Ising model on the fcc lattice of corners and face centres: how to share the energy among clusters

The infinite fcc lattice of corners and face centres consists of the integer points (x, y, z) with no odd coordinate (type A) or two (type B), with metric R² = x² + y² + z². Each site has a spin σ = ±1, and H = Σ J σᵢσⱼ, counting each pair once, with couplings labelled by symmetry class.

class | R² | example | pairs per site
1 | 2 | (0,0,0) to (1,1,0), A–B | 3
1′ | 2 | (1,1,0) to (1,0,1), B–B | 3
2 | 4 | (−1,1,0) to (1,1,0), B–B, ends share 2 class-1 neighbours | 3/2

Bound the ground-state energy per site, E₀, for (J₁, J₁′, J₂) = (−5, 3, 4), (−4, 3, 1) and (4, 3, 1).

With spatial averages C = ⟨σᵢσⱼ⟩, the energy per site is E = 3J₁C₁ + 3J₁′C₁′ + (3/2)J₂C₂. If a cluster's energy ε averages to E over its symmetry images, then E₀ ≥ min ε. Equal shares divide each coefficient by the number of such terms in the cluster. Optimized shares, from a linear program, move weight between terms that are congruent under the lattice's symmetries. Consistent marginals also allow differences of congruent products that are not in H, which average to zero too. Every bound is checked exactly on all states. The clusters need not be nested, and a site's letter also stands for its value.

sites | cluster | terms in C₁, C₁′, C₂ | states up to symmetry
6 | a (1,0,−1), b (1,−1,0), c (0,0,0), d (2,0,0), e (1,1,0), f (1,0,1) | 8, 4, 2 | 18
9 | a (−1,0,−1), b (1,0,−1), c (−1,−1,0), d (1,−1,0), e (0,0,0), f (−1,1,0), g (1,1,0), k (−1,0,1), l (1,0,1) | 8, 8, 8 | 68
13 | a (0,−1,−1), b (−1,0,−1), c (1,0,−1), d (0,1,−1), e (−1,−1,0), f (1,−1,0), g (0,0,0), k (−1,1,0), l (1,1,0), m (0,−1,1), o (−1,0,1), p (1,0,1), r (0,1,1) | 12, 24, 12 | 288
14 | a (0,−1,−1), b (2,−1,−1), c (1,0,−1), d (0,1,−1), e (2,1,−1), f (1,−1,0), g (0,0,0), k (2,0,0), l (1,1,0), m (0,−1,1), o (2,−1,1), p (1,0,1), r (0,1,1), s (2,1,1) | 16, 20, 10 | 1326

The 6-site cluster can be checked by hand. The table below lists its states up to symmetry and a flip of all spins, with their sums of the terms in C₁, C₁′, C₂, and their energies.
For (−5, 3, 4), equal shares for (C₁, C₁′, C₂) are (−15/8, 9/4, 3), which gives ε₁ ≥ −15/2.
For (−4, 3, 1), equal shares are (−3/2, 9/4, 3/4), which gives ε₂ ≥ −15/2.
For (4, 3, 1), equal shares are (3/2, 9/4, 3/4), which gives ε₃ ≥ −15/2.

abcdef | sums of its terms | 8ε₁ | 4ε₂ | 4ε₃
++++++ | 8, 4, 2 | 0 | −6 | 90
+++++− | 4, 0, 0 | −60 | −24 | 24
++++−− | 0, 0, −2 | −48 | −6 | −6
+++−++ | 0, 4, 2 | 120 | 42 | 42
+++−+− | 0, 0, 0 | 0 | 0 | 0
+++−−− | 0, 0, −2 | −48 | −6 | −6
++−−++ | −8, 4, 2 | 240 | 90 | −6
++−−+− | −4, 0, 0 | 60 | 24 | −24
+−++−+ | 0, −4, 2 | −24 | −30 | −30
+−+−−+ | 0, −4, 2 | −24 | −30 | −30

For (−5, 3, 4), take σ = −1 only at (3,3,0), (0,1,1), (2,1,1), (3,3,2), (1,0,3), (1,2,3), with periods (4,0,0), (0,4,0), (0,0,4) (32-site cell). Its moments (C₁, C₁′, C₂) are (1/2, 0, 0), so E₀ ≤ −15/2. The table gives a lowest state of each cluster under equal shares, and its lower bounds. Gaps, in brackets, are relative to the ordering energy (a uniformly random configuration’s energy minus this one’s), 15/2. Consistent marginals gain nothing over optimized shares on these clusters. An entry “same” repeats the bound to its left.

sites | lowest state | equal | optimized
6 | +++++− | −15/2 | same
9 | +−−++−++− | −9 (20%) | −15/2
13 | +++−+−++++−++ | −15/2 | same
14 | +++−−++++−−+++ | −93/10 (24%) | −15/2

So E₀ = −15/2. On 9 sites equal shares pick +−−++−++−, which, averaged over the cluster's symmetries, gives ⟨ak⟩ = 1 but ⟨ab⟩ = −1, although these are congruent.

For (−4, 3, 1), take σ = −1 only at (0,0,0), (1,1,0), (0,1,1), (1,0,3), with periods (2,0,0), (0,2,0), (0,0,4) (8-site cell). Its moments are (1/3, −1/3, 1/3), so E₀ ≤ −13/2. Gaps, in brackets, are relative to the ordering energy, 13/2. Consistent marginals gain nothing over optimized shares on these clusters.

sites | lowest state | equal | optimized
6 | +−++−+ | −15/2 (15%) | same
9 | +−−++−++− | −9 (38%) | −15/2 (15%)
13 | +++−−−++++++− | −13/2 | same
14 | +++−−−+++++−++ | −69/10 (6.2%) | −13/2

So E₀ = −13/2.

For (4, 3, 1), take σ = −1 only where 2x + z ≡ 0, 3 mod 4 (8-site cell). Its moments are (−1/3, −1/3, 1/3), so E₀ ≤ −13/2. Gaps, in brackets, are relative to the ordering energy, 13/2. Consistent marginals gain nothing over optimized shares on these clusters.

sites | lowest state | equal | optimized
6 | +−++−+ | −15/2 (15%) | same
9 | +−−++−++− | −9 (38%) | −15/2 (15%)
13 | +++−−−−+++++− | −13/2 | same
14 | +++−−−−−+++−++ | −69/10 (6.2%) | −13/2

So E₀ = −13/2.

The linear programs for the two largest clusters took 0.1 s on 13 sites and 0.4 s on 14 sites.